Low levels of a linear potential with a Yukawa centre in six dimensions, bounded by tangent power laws

In the continuum in six dimensions, H = −∇² + V(r) (ħ = 1, mass ½), with V(r) = r − 4e^(−2r)/r. A level (n,ℓ) has n radial nodes and angular momentum ℓ. Bound (0,0), (0,1), (0,2), (0,3), (2,0), (1,2), (0,4), (2,1) and (3,0), with errors relative to each level's kinetic energy.

Bounds are rounded outwards (lower ones down, upper ones up). Errors and gaps come from the printed numbers.

Here V′ = 1 + (4/r² + 8/r)e^(−2r) is positive, and V″ = −8(1 + 2r + 2r²)e^(−2r)/r³. If V is a convex function of h(r), each tangent c + a h lies below V and bounds every level from below, by min–max. Concavity gives upper bounds. Any contact radius t is valid. The tables round the best t, and give the tangent's a and c, the level in the potential a h, and the bound that results. Errors are measured from the middle of the node count's intervals, in the last table.

For h = r², rV″ − V′ = −1 − 4(3 + 6r + 4r²)e^(−2r)/r² is negative, so V is concave in h. Then a = 0.5/t + 2(1 + 2t)e^(−2t)/t³ and c = 0.5t + (−6/t − 4)e^(−2t). The oscillator gives E ≤ c + M√a, with M = 4n + 2ℓ + 6. This is best where t³V′ = t³ + (4t + 8t²)e^(−2t) equals 0.5M².
level | M | t | a | c | level of a h | upper | error
(0,0) | 6 | 2.6 | 0.1962 | 1.265 | 2.658 | 3.93 | 12%
(0,1) | 8 | 3.2 | 0.1570 | 1.5902 | 3.1699 | 4.77 | 8.0%
(0,2) | 10 | 3.7 | 0.13534 | 1.847 | 3.679 | 5.53 | 5.8%
(0,3) | 12 | 4.2 | 0.119105 | 2.0988 | 4.1414 | 6.241 | 4.6%
(2,0) | 14 | 4.6 | 0.1087 | 2.299 | 4.616 | 6.92 | 20%
(1,2) | 14 | 4.6 | 0.1087 | 2.299 | 4.616 | 6.92 | 11%
(0,4) | 14 | 4.6 | 0.108717 | 2.2995 | 4.6161 | 6.916 | 3.9%
(2,1) | 16 | 5 | 0.1000 | 2.500 | 5.060 | 7.56 | 16%
(3,0) | 18 | 5.5 | 0.09091 | 2.750 | 5.427 | 8.18 | 20%

For h = −1/r^(3/2), rV″ + 5V′/2 = 2.5 + (2/r² + 4/r − 16)e^(−2r) is positive, so V is convex in h. Then a = 2t^(5/2)/3 + 8√t (1 + 2t)e^(−2t)/3 and c = 5t/3 + 4(4t − 1)e^(−2t)/(3t). By scaling, E ≥ c + ε a⁴, where ε is a node-count bound for −∇² − 1/r^(3/2).
level | ε | t | a | c | level of a h | lower | error
(0,0) | −0.00062845 | 2.2 | 5.048 | 3.725 | −0.408 | 3.31 | 34%
(0,1) | −0.000074616 | 2.8 | 8.855 | 4.685 | −0.459 | 4.22 | 27%
(0,2) | −0.000015549 | 3.4 | 14.253 | 5.672 | −0.642 | 5.03 | 22%
(0,3) | −0.0000044912 | 3.9 | 20.044 | 6.502 | −0.725 | 5.77 | 18%
(2,0) | −0.000045079 | 3 | 10.4724 | 5.0121 | −0.5422 | 4.46 | 90%
(1,2) | −0.0000065197 | 3.7 | 17.58 | 6.170 | −0.623 | 5.54 | 50%
(0,4) | −0.0000016062 | 4.3 | 25.57 | 7.168 | −0.687 | 6.48 | 15%
(2,1) | −0.000010162 | 3.5 | 15.315 | 5.838 | −0.559 | 5.27 | 78%
(3,0) | −0.000017487 | 3.3 | 13.2385 | 5.5067 | −0.5371 | 4.96 | 102%

For h = r, V″ = −8(1 + 2r + 2r²)e^(−2r)/r³ is negative, so V is concave in h. Then a = 1 + (4/t² + 8/t)e^(−2t) and c = (−8/t − 8)e^(−2t). By scaling, E ≤ c + ε a^(2/3), where ε is a node-count bound for −∇² + r.
level | ε | t | a | c | level of a h | upper | error
(0,0) | 3.8176 | 2.5 | 1.0259 | −0.0755 | 3.8832 | 3.808 | 3.3%
(0,1) | 4.6582 | 3.1 | 1.0061 | −0.0215 | 4.6771 | 4.656 | 0.77%
(0,2) | 5.4291 | 3.6 | 1.00189 | −0.00763 | 5.43594 | 5.4284 | 0.22%
(0,3) | 6.1487 | 4.1 | 1.00060 | −0.00273 | 6.15116 | 6.1485 | 0.072%
(2,0) | 6.5416 | 4.4 | 1.0003 | −0.0015 | 6.5429 | 6.542 | 2.8%
(1,2) | 6.6697 | 4.4 | 1.000305 | −0.00148 | 6.67106 | 6.6696 | 0.31%
(0,4) | 6.8285 | 4.6 | 1.0001948 | −0.000984 | 6.829387 | 6.82841 | 0.025%
(2,1) | 7.1899 | 4.8 | 1.00012 | −0.0007 | 7.1905 | 7.190 | 0.93%
(3,0) | 7.7098 | 5.1 | 1.00006 | −0.0004 | 7.7101 | 7.710 | 2.4%

A validated node count gives the true levels. They are shown with the gap between the best bounds above, the uncertified kinetic energy and mean radius, and the local power 1 + rV″/V′ there:
level | E between | envelope gap | ⟨T⟩ | ⟨r⟩ | power
(0,0) | 3.7637 and 3.7638 | 37% | 1.35 | 2.48 | 0.84
(0,1) | 4.6438 and 4.6439 | 28% | 1.58 | 3.08 | 0.95
(0,2) | 5.42441 and 5.42442 | 22% | 1.82 | 3.61 | 0.98
(0,3) | 6.14702 and 6.14703 | 18% | 2.05 | 4.10 | 0.99
(2,0) | 6.4779 and 6.4780 | 93% | 2.25 | 4.30 | 1.00
(1,2) | 6.66257 and 6.66258 | 50% | 2.24 | 4.43 | 1.00
(0,4) | 6.827841 and 6.827843 | 15% | 2.28 | 4.55 | 1.00
(2,1) | 7.1673 and 7.1674 | 79% | 2.43 | 4.76 | 1.00
(3,0) | 7.6459 and 7.6460 | 104% | 2.64 | 5.08 | 1.00

Of the eight steps between these levels in order of energy, the envelopes prove (0,0) < (0,1), (0,1) < (0,2) and (0,2) < (0,3).